Temple and Lehmann bounds for the Hellmann pseudopotential in the g wave

In the continuum in three dimensions, H = −½∇² + V(r) in atomic units, with V(r) = −1/r + 20e^(−0.1r)/r. Bound the lowest level E with ℓ = 4, using N-term polynomials in r times r⁵ e^(−0.08r) or in r² times r⁵ e^(−0.0006r²) as reduced radial functions. Errors are relative to the binding energy.

Bounds are rounded outwards (lower ones down, upper ones up), and Temple's parameter ρ is rounded down. Errors and the gap come from the printed numbers.

Temple's bound, E ≥ ⟨H⟩ − σ²/(ρ − ⟨H⟩) with σ² = ⟨H²⟩ − ⟨H⟩², follows from (H − E)(H − ρ) ≥ 0. It needs a ρ above ⟨H⟩ and no higher than the rest of this sector's spectrum. Interval arithmetic shows V + 10/r² ≥ −0.005161 + 0.00169/sinh²(0.013r) − 0.017745 sech²(0.013r). That Pöschl–Teller potential, a constant plus ½[α²s(s − 1)/sinh²(αr) − α²b(b + 1) sech²(αr)] with α = 0.013, s = 5 and b = 14, adds ½[−α²(b − s − 2n)²] to that constant for n nodes. It therefore has its second level at −0.005161 + ½[−(0.013·7)²] ≈ −0.009302, so take ρ = −0.0094. For reference, node counting gives −0.01133863 < E < −0.01133862. The tables give the N-term Ritz upper bound, that state's variance and Temple bound, and Lehmann's lower bound. Brackets give errors from the middle of the node count's interval.

For u = r⁵ e^(−0.08r), Hu/u = −0.6/r − 0.0032 + 20e^(−0.1r)/r. ⟨1/r⟩ = 2/125 = 0.016 and ⟨e^(−0.1r)/r⟩ ≈ 0.000124620, so ⟨H⟩ ≈ −0.0103076. The square is 0.36/r² + 0.00384/r + 0.00001024 − 24e^(−0.1r)/r² − 0.128e^(−0.1r)/r + 400e^(−0.2r)/r², so ⟨H²⟩ ≈ 0.0001024000 + 0.0000614400 + 0.0000102400 − 0.0000864029 − 0.0000159513 + 0.0000769865 ≈ 0.000148712 and σ² ≈ 0.00004247. Temple subtracts 0.00004247/0.0009076 ≈ 0.04679.
With u normalized and ru added, the matrices of 1, H and H² are S ≈ [[1, 68.75], [68.75, 5156.25]], H ≈ [[−0.0103076, −0.724139], [−0.724139, −53.1943]] and G ≈ [[0.000148712, 0.00854899], [0.00854899, 0.577198]]. From the unrounded entries, Ritz's equation is λ² + 0.0157646λ + 0.0000556902 ≈ 0. Lehmann's bound, the best Temple bound in the span, is the root below ρ of det(G − ρH − λ(H − ρS)), here λ² − 0.0244962λ − 0.000542395 ≈ 0.
N | Ritz | its σ² | its Temple bound | Lehmann
1 | −0.0103076 (9.1%) | 0.00004246553 | −0.0571 (404%) | −0.0571 (404%)
2 | −0.01042 (8.1%) | 0.0000184 | −0.0285 (151%) | −0.0141 (24%)
3 | −0.01103 (2.7%) | 3.21×10⁻⁶ | −0.0130 (15%) | −0.0126 (11%)
4 | −0.01121 (1.1%) | 0.0000119 | −0.0178 (57%) | −0.0124 (9.4%)
6 | −0.011268 (0.62%) | 2.72×10⁻⁶ | −0.0128 (13%) | −0.01157 (2.0%)
8 | −0.011327 (0.10%) | 2.29×10⁻⁶ | −0.0126 (11%) | −0.01153 (1.7%)
At N = 8 (90 ms), the Ritz state's innermost 1% of probability carries 97% of σ², and its outermost 1% carries 1%.

For u = r⁵ e^(−0.0006r²), Hu/u = −1/r + 0.0066 − 0.00000072r² + 20e^(−0.1r)/r. ⟨1/r⟩ = 128√3/(7875√π) ≈ 0.01588346, ⟨r²⟩ = 13750/3 ≈ 4583.333 and ⟨e^(−0.1r)/r⟩ ≈ 0.00007226630, so ⟨H⟩ ≈ −0.01113813. The square is 1/r² − 0.0132/r + 0.00004356 + 0.00000144r − 0.000000009504r² + 0.0000000000005184r⁴ − 40e^(−0.1r)/r² + 0.264e^(−0.1r)/r − 0.0000288r e^(−0.1r) + 400e^(−0.2r)/r², so ⟨H²⟩ ≈ 0.0002666667 − 0.0002096617 + 0.0000435600 + 0.0000953008 − 0.0000435600 + 0.0000128700 − 0.0000675474 + 0.0000190783 − 0.0000046862 + 0.0000168645 ≈ 0.000128885 and σ² ≈ 4.827×10⁻⁶. Temple subtracts (4.827×10⁻⁶)/0.001738 ≈ 0.002777.
Adding r²u gives S ≈ [[1, 4583.33], [4583.33, 2.48264×10⁷]], H ≈ [[−0.0111381, −50.5518], [−50.5518, −260368]] and G ≈ [[0.000128885, 0.563585], [0.563585, 2777.72]]. From the unrounded entries, Ritz's equation is λ² + 0.0192427λ + 0.0000902050 ≈ 0. Lehmann's is λ² + 0.0105480λ − 0.0000196087 ≈ 0.
N | Ritz | its σ² | its Temple bound | Lehmann
1 | −0.01113 (1.8%) | 4.83×10⁻⁶ | −0.0140 (23%) | −0.0140 (23%)
2 | −0.01115 (1.7%) | 6.34×10⁻⁶ | −0.0148 (31%) | −0.01217 (7.3%)
3 | −0.01117 (1.5%) | 4.77×10⁻⁶ | −0.0139 (23%) | −0.01194 (5.3%)
4 | −0.011245 (0.83%) | 2.29×10⁻⁶ | −0.0125 (10%) | −0.01165 (2.7%)
6 | −0.011322 (0.15%) | 3.15×10⁻⁷ | −0.01149 (1.3%) | −0.01145 (0.98%)
8 | −0.0113358 (0.025%) | 2.68×10⁻⁷ | −0.01148 (1.2%) | −0.011421 (0.73%)
At N = 8 (2.9 s), the Ritz state's innermost 1% of probability carries 90% of σ², and its outermost 1% carries 2%. The node count's ρ = −0.00845 would take Lehmann's bound to −0.0113465 (0.069%).

With ρ = −0.0094, the tables give at best −0.011421 ≤ E ≤ −0.0113358, a gap of 0.75%.